A one-dimensional cluster A₃B with contact forces

The real line holds three bosons A of mass 1 and one particle B of mass 1. H = Σpᵢ²/2mᵢ + Σgᵢⱼδ(xᵢ − xⱼ) over six pairs (ħ = 1), where g(AA) = 1 and g(AB) = −3. Is A₃B stable, and where is the bottom E of its spectrum?

Decimal bounds, including those on the margin of stability, are rounded outwards (lower ones down, upper ones up). Percentages come from the printed bounds.

A pair of reduced mass μ has the cusp exp(−κ|x|), with κ = −μg: κ(AA) = −1 × 1/2 = −1/2 and κ(AB) = 3 × 1/2 = 3/2. So AB is bound at −½ × 3/2 × 3 = −9/4.

Hall–Post: the internal kinetic energy is the sum of the pairs' relative ones with weights (mᵢ + mⱼ)/4, and each weight divides that pair's energy. Dropping the AA repulsion leaves E ≥ −3 × (9/4)/(1/2) = −27/2 = −13.5000.

Barta: E is at least the least Hψ/ψ of any positive ψ. The product ψ of the six cusps cancels every δ, and decays in each gap at the rate a = Σκ of the pairs spanning it. With vᵢ = −∂ᵢ ln ψ/mᵢ, the two orderings up to reflection have
ordering | a | v | Hψ/ψ = −Σ½mv² | probability
AAAB | 1/2, 2, 9/2 | −1/2, −3/2, −5/2, 9/2 | −1/8 − 9/8 − 25/8 − 81/8 = −29/2 | 1/10
AABA | 1/2, 2, 1/2 | −1/2, −3/2, 3/2, 1/2 | −1/8 − 9/8 − 9/8 − 1/8 = −5/2 | 9/10
The least value, in AAAB, proves E ≥ −29/2 = −14.5000. The probabilities go as 1/Πa, and averaging gives E ≤ −37/10 = −3.7000.

The v need not be a gradient. Squaring ∂ᵢ + mᵢvᵢ proves E ≥ −max Σ½mv² whenever the separation speeds of two neighbours, before and after their exchange, add up to at least −2g: −2 for AA and 6 for AB. The optimum rounds to this, with v reversed and negated in mirror images.
ordering | v | Σ½mv²
AAAB | 0, −0.87, −1.87, 2.73 | 5.85335
AABA | −1.1, −2.1, 0.9, 2.3 | 5.86
In AABA, for instance, AA has 2 × (−1) = −2, AB has 3 + 3 = 6 with ABAA and BA has 1.4 + 4.6 = 6 with AAAB. Hence E ≥ −5.86.

For an upper bound, let the rate in a gap depend freely on the two groups that it separates: a = 1.3 for A–A₂B, 3.7 for B–A₃ and 2.5 for A₂–AB.
ordering | probability | v | Σ½mv² | contacts Σga
AAAB | 0.2600 | −1.3, −1.2, −1.2, 3.7 | 9.130 | 1.3 + 2.5 − 11.1 = −7.3
AABA | 0.7400 | −1.3, −1.2, 1.2, 1.3 | 3.130 | 1.3 − 7.5 − 3.9 = −10.1
The unrounded entries give E ≤ −4.6820, and sums of 3, 8 and 24 such functions, with identical particles told apart and then symmetrized, give −4.9187, −4.9825 and −5.0035 (1.4 s).

Against E ≤ −5.0035, relative gaps are 170% for Hall–Post, 190% for Barta and 17% for the unrounded v, whose bound is −5.8570 (9 ms). Dropping the AA repulsion lowers that to −7.594. Uncertified, the optimum's multipliers (and the trial state) give probability 0.543 (0.685) to AABA and 0.457 (0.315) to AAAB, while ⟨δ⟩ is 0.33 (0.57) for AA and 1.41 (1.30) for AB.

The same bound on the fragments gives thresholds of at least −4.2122 for A + A₂B, −9/4 for A₂ + AB and 0 for B + A₃. So A₃B is stable, by at least 0.7913, or about 16% of |E|.